Six spin-½ electrons on Haldane's sphere at 2l = 5 with Coulomb repulsion in the n = 1 level, total spin 0

N = 6 spin-½ electrons share the 6 orbitals of one Landau level on a sphere, a finite shell with l = 5/2. That is the value 2l = N − 1 of the ferromagnetic ν = 1 state. With n_m the number of pairs of angular momentum 2l − m (spin triplets for odd m, singlets otherwise), and Haldane's pseudopotentials V_m as coefficients,
H = 0.9976 n₀ + 0.7243 n₁ + 0.9018 n₂ + 0.6554 n₃ + 0.5849 n₄ + 0.5585 n₅.
These are the rounded values for 1/r (in units of e²/εℓ) in the n = 1 Landau level, with r the chord in magnetic lengths ℓ and radius √(3/2). There is no neutralizing background. Bound the lowest energy E with total spin S = 0.

Bounds are rounded outwards (lower ones down, upper ones up), and the certificate's constant down. Gaps come from the printed numbers.

The 6 numbers n_m ≥ 0 sum to 15, of which S(S + 1)/2 + 3N(N − 2)/8 = 9 are triplets. Spread evenly over the pair states they give 11.653, the mean energy of all 175 states with S = S_z = 0. The best S = 0 vector in 48 occupation states (40 ms) gives E ≤ 11.173. Gaps to the upper bound are given as shares of the 0.480 gained below that mean.

Minimizing ⟨H⟩ over mean n_m, under conditions that every state obeys, bounds E from below. The rank-k density multipole has the square G_k = 6 + 2 Σ R_k(m) n_m ≥ 0, where the 6j symbol in R_k(m) = 6(−1)^m{5/2 5/2 5−m; 5/2 5/2 k} makes it a polynomial in x = (5 − m)(6 − m)/17.5 − 1: R₁ = x, R₂ = (105 x² + 6 x − 35)/64. The spin density gives G′_k = 18 + 2 (Σ_triplet − 3 Σ_singlet) R_k n_m ≥ 0.
With G₁ alone, the minimum 10.293 has n₀ = 9/14, n₁ = 9 and n₄ = 75/14, where R₁ ≈ 0.714, 0.143, −0.886 and G₁ = 0.
With G₁, …, G₃ alone, the minimum 10.633 has n₀ = 171/91, n₁ = 594/91, n₃ = 225/91 and n₄ = 375/91, where R₃ ≈ 0.119, −0.452, 0.414, −0.314 and G₁ = G₃ = 0.
Each row gives the bound, and the multipole that its minimum violates most (relative to its constant term), both from unrounded n_m.
conditions | E ≥ | gap | worst multipole | time
G_k, k ≤ 1 | 10.293 | 183% | G₃ = −5.4 | <1 ms
G_k, k ≤ 2 | 10.293 | 183% | G₃ = −5.4 | <1 ms
G_k, k ≤ 3 | 10.633 | 113% | G′₂ = −8.3 | <1 ms
all G_k, G′_k | 10.810 | 76% | all ≥ 0 | <1 ms
Onsager's choice, subtracting the potential's own multipole expansion, gives 10.353 (gap 171%).

A rounded certificate for the full linear program subtracts
0.1054 G₁ + 0.0427 G₃ + 0.0214 G′₂ − 0.1285 (triplets − 9)
from H, leaving the constant −2.43030 and pair energies ≥ 0.88271. So E ≥ 15·0.88271 − 2.43030 ≥ 10.810. The best trial state's excess of 0.363 over that sits, by unrounded values, in G₁ (40%), G₃ (33%) and G′₂ (24%), with the other 3% in smaller terms.

For cubic O, O†O + OO† has no three-body part, so it constrains the n_m too. Its positivity for O = a†a†a† (T1: 10 blocks up to 2×2, 20 ms) gives 10.873 (gap 63%). Adding O = a†a†a (T2: 15 blocks up to 6×6, 40 ms) gives 11.032 (gap 29%). In all, 11.032 ≤ E ≤ 11.173, with the lower bound from the run with T2, whose own certificate isn't printed.

The mean n_m at each optimum, and the structure factor from all the unrounded n_m (uncertified):
m | x | spread evenly | linear program | + T1, T2 | best trial
0 | 0.71 | 3.14 | 0.82 | 1.04 | 1.91
1 | 0.14 | 5.40 | 7.39 | 6.63 | 6.10
2 | −0.31 | 2.00 | 1.75 | 2.34 | 1.80
3 | −0.66 | 3.00 | 1.61 | 2.37 | 2.75
4 | −0.89 | 0.86 | 3.43 | 2.63 | 2.29
5 | −1.00 | 0.60 | 0 | 0.002 | 0.16
G_k/6 for k = 1, …, 5, linear program: 0, 0.43, 0, 0.43, 1.64.
+ T1, T2: 0.02, 0.35, 0.39, 0.47, 1.38.
Best trial: 0.23, 0.61, 0.47, 0.43, 1.19.

The same conditions, spin by spin:
S | E ≥ | E ≤
0 | 11.032 | 11.173
1 | 10.884 | 11.003
2 | 10.672 | 10.789
3 | 10.354 | 10.355
So the ground state has S = 3.